Partition function of an Ising ferromagnet on four fused hexagons

Spins σ = ±1 on sites a to p have H = −ΣJσσ′ over 19 bonds.
J = 1: ab, af, bc, cd, ch, de, ej, fg, gh, gl, hi, ij, in, jk, kp, lm, mn, no, op
Bound ln Z at kT = 1.

Bounds are rounded outwards (lower ones down, upper ones up), and the gaps between them come from the printed numbers.

As a trial state, keep only the tree ab, af, ch, de, ej, fg, gh, hi, ij, in, jk, kp, lm, mn, no. Correlations multiply along it, with t = tanh(1) = 0.7616, so the other bonds' J⟨σσ⟩ are: bc via afgh, t⁵; cd via hije, t⁵; gl via hinm, t⁵; op via nijk, t⁵. Gibbs–Bogoliubov adds (4t⁵)/T to 16 ln 2 + 15 ln cosh(1), so ln Z ≥ 18.621. Retuning the tree's correlations gives 19.904, with hi moving most, to 0.99.

If a random tree contains each bond with probability ρ, then H is the mean of tree models with couplings J/ρ, and convexity bounds ln Z from above. With the two trees
ab, af, bc, cd, de, ej, fg, gh, hi, jk, kp, lm, mn, no, op
ab, bc, ch, de, ej, fg, gh, gl, ij, in, kp, lm, mn, no, op
equally likely, ln Z ≤ 16 ln 2 + 11 ln cosh(1) + 4 ln cosh(2) ≤ 21.162. Over all 1,092 spanning trees, ρ is the effective resistance: 194/273 on ch, gh, ij, in; 5/7 on hi; 74/91 on cd, de, ej, gl, lm, mn; 32/39 on ab, af, bc, fg, jk, kp, no, op. That gives 20.851.

Any n sites can hold Σρ ≤ n − 1, and within that limit the best ρ evens out |J|/ρ. The densest part is the whole graph, with Σ|J| = 19 for 15 tree bonds. So ln Z ≤ 16 ln 2 + 15 ln cosh(19/15) ≤ 20.840, whatever the signs.

Splitting Z by the relative signs of some spins merges them into one, which feels the sum of their fields. Each line bounds one branch's ln Z with its own best ρ, after any constant ΣJσσ′/T among the merged spins.
b = d: field a + 2c + e; 15 ln 2 + ln cosh(2) + 13 ln cosh(17/13) ≤ 20.62895
b = −d: field a − e; 15 ln 2 + 13 ln cosh(16/13) + ln cosh(1) ≤ 18.88426
b = d = a: field 2c + e + f; 1 + 14 ln 2 + ln cosh(2) + 12 ln cosh(4/3) ≤ 20.5175
b = d = −a: field 2c + e − f; −1 + 14 ln 2 + ln cosh(2) + 12 ln cosh(4/3) ≤ 18.5175
b = −d = a: field −e + f; 1 + 14 ln 2 + 12 ln cosh(5/4) + ln cosh(1) ≤ 18.7668
b = −d = −a: field −e − f; −1 + 14 ln 2 + 12 ln cosh(5/4) + ln cosh(1) ≤ 16.7668
b = d = a = e: field 2c + f + j; 2 + 13 ln 2 + ln cosh(2) + 5 ln cosh(7/5) + 6 ln cosh(4/3) ≤ 20.410
b = d = a = −e: field 2c + f − j; 13 ln 2 + ln cosh(2) + 5 ln cosh(7/5) + 6 ln cosh(4/3) ≤ 18.410
b = d = −a = e: field 2c − f + j; 13 ln 2 + ln cosh(2) + 5 ln cosh(7/5) + 6 ln cosh(4/3) ≤ 18.410
b = d = −a = −e: field 2c − f − j; −2 + 13 ln 2 + ln cosh(2) + 5 ln cosh(7/5) + 6 ln cosh(4/3) ≤ 16.410
b = −d = a = e: field f + j; 13 ln 2 + 11 ln cosh(14/11) + ln cosh(1) ≤ 16.651
b = −d = a = −e: field f − j; 2 + 13 ln 2 + 11 ln cosh(14/11) + ln cosh(1) ≤ 18.651
b = −d = −a = e: field −f + j; −2 + 13 ln 2 + 11 ln cosh(14/11) + ln cosh(1) ≤ 14.651
b = −d = −a = −e: field −f − j; 13 ln 2 + 11 ln cosh(14/11) + ln cosh(1) ≤ 16.651
The table sums Z over these branches and those of further splits, giving each its own retuned tree for the lower bound. The spins are picked greedily for the upper bound, in an untimed search. Gaps are relative to ln Z − 16 ln 2, which by enumeration is 9.070.
spins merged | ln Z ≥ | ln Z ≤ | gap | time
bd | 19.940 | 20.790 | 9.4% | 0.1 s
bda | 19.962 | 20.805 | 9.3% | 0.2 s
bdae | 19.984 | 20.823 | 9.3% | 0.4 s
bdaek | 20.025 | 20.787 | 8.4% | 0.7 s
bdaekp | 20.052 | 20.810 | 8.4% | 1 s
bdaekpf | 20.074 | 20.844 | 8.5% | 2 s
bdaekpfh | 20.100 | 20.664 | 6.2% | 4 s

Of four rings of 6 bonds, none is frustrated. Enumeration gives the levels −19 (×2), −15 (×36), −13 (×118), −11 (×436), … and ln Z = 20.160. Bethe's choice ρ = 1 gives 19.332, which the bounds already show to be too low. At other temperatures, without branching, ln Z is bounded as follows.
T | tree ≥ | exact | reweighted ≤
4 | 11.55 | 11.68 | 11.84
2 | 12.94 | 13.41 | 13.92
1/2 | 38.69 | 38.70 | 38.79
1/4 | 76.69 | 76.69 | 76.70